A Delsarte–Yudin test of an eigenspace embedding of the dual polar graph of U(6, 2) as a ground state of 1/r⁶ on S²¹

N = 891 classical particles lie on the unit sphere in ℝ²², and r is the chord between two. The energy E sums 1/r⁶ over all 396495 pairs, and E₀ is its minimum. The candidate is the vertices of the dual polar graph of U(6, 2), which is distance-regular with intersection array {42, 40, 32; 1, 5, 21}, projected on the eigenspace −21 of its adjacency matrix and normalized.

Bounds are rounded outwards (lower ones down, upper ones up).

A vertex has 42, 336, 512 others at graph distances 1, 2, 3. The eigenvalue equation for the inner products t_i at distance i reads 42t₁ = −21, 1 + t₁ + 40t₂ = −21t₁, 5t₁ + 5t₂ + 32t₃ = −21t₂, so they are −1/2, 1/4, −1/8. Their squares sum to 81/2 over all vertices, which confirms the dimension 891/(81/2) = 22.

With t = x·y = 1 − r²/2, a pair has f(t) = 1/(2 − 2t)³. The zonal polynomials of S²¹ are P₁ = t, P₂ = (22t² − 1)/21, P₃ = (8t³ − t)/7, P₄ = (208t⁴ − 48t² + 1)/161, P₅ = (728t⁵ − 260t³ + 15t)/483, P₆ = (1456t⁶ − 728t⁴ + 78t² − 1)/805, … Decimals are calculated from unrounded values, and then rounded.
t | partners n | f | P₂ | P₃ | P₄ | P₅
−1/2 | 42 | 1/27 | 3/14 | −1/14 | 2/161 | 3/644
−1/8 | 512 | 64/729 | −1/32 | 1/64 | 11/5888 | −271/94208
1/4 | 336 | 8/27 | 1/56 | −1/56 | −19/2576 | 17/20608
So E/N = ½ Σ n f = 53239/729. The candidate's structure factors S_k = 1 + Σ n P_k are S₁ = 0, S₂ = 0, S₃ = 0, S₄ = 0, S₅ = 0, S₆ = 5103/3680, so it's a 5-design. Any configuration's S_k are sums of squares, and for h = Σ c_k P_k,
2E/N = 891c₀ − h(1) + Σ n (f − h) + Σ_(k≥1) c_k S_k.
A bound needs h ≤ f and c₁, c₂, … ≥ 0.

Equality needs h to touch f at each of the candidate's values of t, tangentially. That takes degree 5, which the design's strength covers. The divided differences of f at −1/2, −1/2, −1/8, −1/8, 1/4, 1/4 are
order 0: 1/27, 1/27, 64/729, 64/729, 8/27, 8/27
order 1: 2/27, 296/2187, 512/2187, 1216/2187, 32/27
order 2: 1072/6561, 64/243, 5632/6561, 11008/6561
order 3: 5248/19683, 15616/19683, 14336/6561
order 4: 512/729, 109568/59049
order 5: 272384/177147
Newton's products expand as
t + 1/2 = 1/2 + P₁
(t + 1/2)² = 13/44 + P₁ + (21/22) P₂
(t + 1/2)²(t + 1/8) = 29/352 + (1/2) P₁ + (189/176) P₂ + (7/8) P₃
(t + 1/2)²(t + 1/8)² = 93/2816 + (15/64) P₁ + (13041/18304) P₂ + (35/32) P₃ + (161/208) P₄
(t + 1/2)²(t + 1/8)²(t − 1/4) = 27/11264 + (225/6656) P₁ + (12579/73216) P₂ + (251/512) P₃ + (161/208) P₄ + (69/104) P₅
So h = 37066/216513 + (50098/85293) P₁ + 1.2068441 P₂ + (310940/177147) P₃ + 1.7338056 P₄ + (783104/767637) P₅. The slack f − h = (512/177147)(t + 1/2)²(t + 1/8)²(t − 1/4)²(715 − 1220t + 532t²)/(1 − t)³ is nonnegative on [−1, 1).

Hence E₀/N ≥ (891c₀ − h(1))/2 = (891 × 37066/216513 − 4720/729)/2. Both slack sums vanish exactly on the candidate, so it is a ground state, and 73.03017 ≤ E₀/N ≤ 73.03018. Newton's products have no negative coefficient on P₁, P₂, …, so the proof works for every f with nonnegative derivatives: the candidate is universally optimal in Cohn and Kumar's sense.

Lower degrees give 55 (degree 1, contacts at −0.001), 61 (degree 2, contacts at −1, 0.043), 71.3 (degree 3, contacts at −0.223, 0.199) and 72.38 (degree 4, contacts at −1, −0.186, 0.224).